Is there a gap in a chain of 4 species with biased exchange?

Each site of an infinite chain has the states |0⟩, |1⟩, |2⟩, |3⟩, and H = Σhᵢ, where hᵢ acts on 2 consecutive sites as P₁ + P₂ + P₃ + P₄ + P₅ + P₆ + (1/2)P₇, with orthogonal projectors on
P₁: |01⟩ − 2|10⟩
P₂: 2|02⟩ − 3|20⟩
P₃: |03⟩ − 3|30⟩
P₄: 2|12⟩ − 3|21⟩
P₅: |13⟩ − 3|31⟩
P₆: 2|23⟩ − 3|32⟩
P₇: the span of |22⟩, |33⟩
Bound Δ, the infimum of the positive spectrum over all finite defects and domain walls between zero-energy states.

All bounds are rounded outwards (lower ones down, upper ones up). The percentage width comes from the printed bounds, as does the factor after “at least”, which is rounded down.

The moves conserve the counts N(1), N(2) and N(3). Up to period 3, the repeating patterns on which no term acts are 0 and 1.

Upper bounds. H maps a finite defect in such patterns only to other shapes and positions of it, and any positive level among these is at least Δ (z is the Bloch phase per step, tried at ±1). A search of hundreds of defects for low levels gave these examples:
- …000 3 000… only hops, in steps of 1. On it 10H = 10 − 3z − 3z⁻¹. At z = 1 this is 2/5.
- …000 1 000… only hops, in steps of 1. On it 5H = 5 − 2z − 2z⁻¹. At z = 1 this is 1/5.
- …000 2 000… only hops, in steps of 1. On it 13H = 13 − 6z − 6z⁻¹. At z = 1 this is 1/13.

On 3 sites, h₁+h₂ splits the strings on which it acts into connected classes. Those with the lowest nonzero levels are:
001 010 100 (and 1 more with this spectrum): [[1,−2,0], [−2,5,−2], [0,−2,4]]/5, eigenvalues 0, 3/5, 7/5
002 020 200 (and 1 more with this spectrum): [[4,−6,0], [−6,13,−6], [0,−6,9]]/13, eigenvalues 0, 7/13, 19/13
012 021 102 120 201 210: [[33,−30,−26,0,0,0], [−30,65,0,0,−30,0], [−26,0,72,−30,0,0], [0,0,−30,65,0,−30], [0,−30,0,0,58,−26], [0,0,0,−30,−26,97]]/65, eigenvalues 0, 7/13 (×2), 19/13 (×2), 2
022 202 220 (and 3 more with this spectrum): [[21,−12,0], [−12,26,−12], [0,−12,31]]/26, characteristic polynomial (x − 1)(676x² − 1352x + 363), eigenvalues (26 − √313)/26, 1, (26 + √313)/26
023 032 203 230 302 320 (and 1 more with this spectrum): [[80,−60,−60,0,0,0], [−60,103,0,0,−39,0], [−60,0,103,−39,0,0], [0,0,−39,157,0,−60], [0,−39,0,0,157,−60], [0,0,0,−60,−60,180]]/130, characteristic polynomial x(x − 2)(338x² − 676x + 293)², eigenvalues 0, (26 − 3√10)/26 (×2), (26 + 3√10)/26 (×2), 2
033 303 330 (and 1 more with this spectrum): [[6,−3,0], [−3,10,−3], [0,−3,14]]/10, characteristic polynomial (x − 1)(50x² − 100x + 33), eigenvalues (10 − √34)/10, 1, (10 + √34)/10

A short certificate, checked exactly, is M = {h₁,h₂} + ΣᵢΣ_P aᵢ(P) g(P) Pᵢ ≥ 0, where h = Σg(P) P:
projector | g | a₁, a₂ | g − Σa
P₁, P₂, P₄ | 1 | 0.6, 0.36 | 0.04
P₃, P₅ | 1 | 0.5, 0.46 | 0.04
P₆ | 1 | 0.48, 0.48 | 0.04
P₇ | 1/2 | 0.23, 0.23 | 0.04
The anticommutators have total weight 1 at distance 1, as in H², and farther terms commute and have products ≥ 0. So the translates of M add up to at most H² − 0.04H, and Δ ≥ 0.04.

Lower bounds. Let εₘ be the least nonzero level of m consecutive terms with open ends. Terms more than 1 apart commute, so their products are ≥ 0, and ‖h‖ ≤ 1. Squaring the block and adding its translates, as Knabe did, then gives Δ ≥ (mεₘ − 1)/(m − 1), which no length below makes positive. Gosset and Mozgunov's weights j(m + 1 − j) on the terms give (35/32)(ε₅ − 1/7) at m = 5. More flexibly, a semidefinite program makes Σᵢⱼhᵢhⱼ/(m − |i − j|) − γΣhᵢ/m + Y⊗1 − 1⊗Y ≥ 0 on the block, where Y acts on the excited states of m − 1 terms, within each class of strings that they connect. Over all translates Y cancels and only distant products are missing, so H² ≥ γH and Δ ≥ γ.
m | largest matrix | εₘ ≥ | in the class of | Gosset–Mozgunov | unknowns in Y | γ | seconds
2 | 6 | 0.3195 | 022 | none | 8 | 0.0700 | 0.05
3 | 24 | 0.2304 | 0223 | none | 116 | 0.0769230 | 0.1
4 | 60 | 0.1846 | 00223 | none | – | not run | 0.04
5 | 180 | 0.1573 | 000223 | 0.0157 | – | not run | 0.2

What mattered at m = 3. Each version of that inequality is limited by a worst block state (uncertified), whose products at distance 0, 1, … add up to about the best γ, in units of its energy. With Y = 0 it has 20, 46, 34% of its energy on successive terms (averaged over degenerate states), whereas Y forces equal shares.
version | % of its energy in the leading parts of h | products by distance | γ
Y = 0 | P₇: 58, P₄: 22, P₂: 20 | 0.7090, −0.6980, 0.0003 | 0.0113
no products beyond distance 1 | P₂: 51, P₄: 49 | 1.0000, −0.9231 | 0.0769230
full | P₂: 50, P₄: 50 | 1.0000, −0.9231, ≈0 | 0.0769230

So 0.0769230 ≤ Δ ≤ 1/13, a width of under 0.001% of the upper bound. The level ε₅ exceeds Δ by a factor of at least 2.0.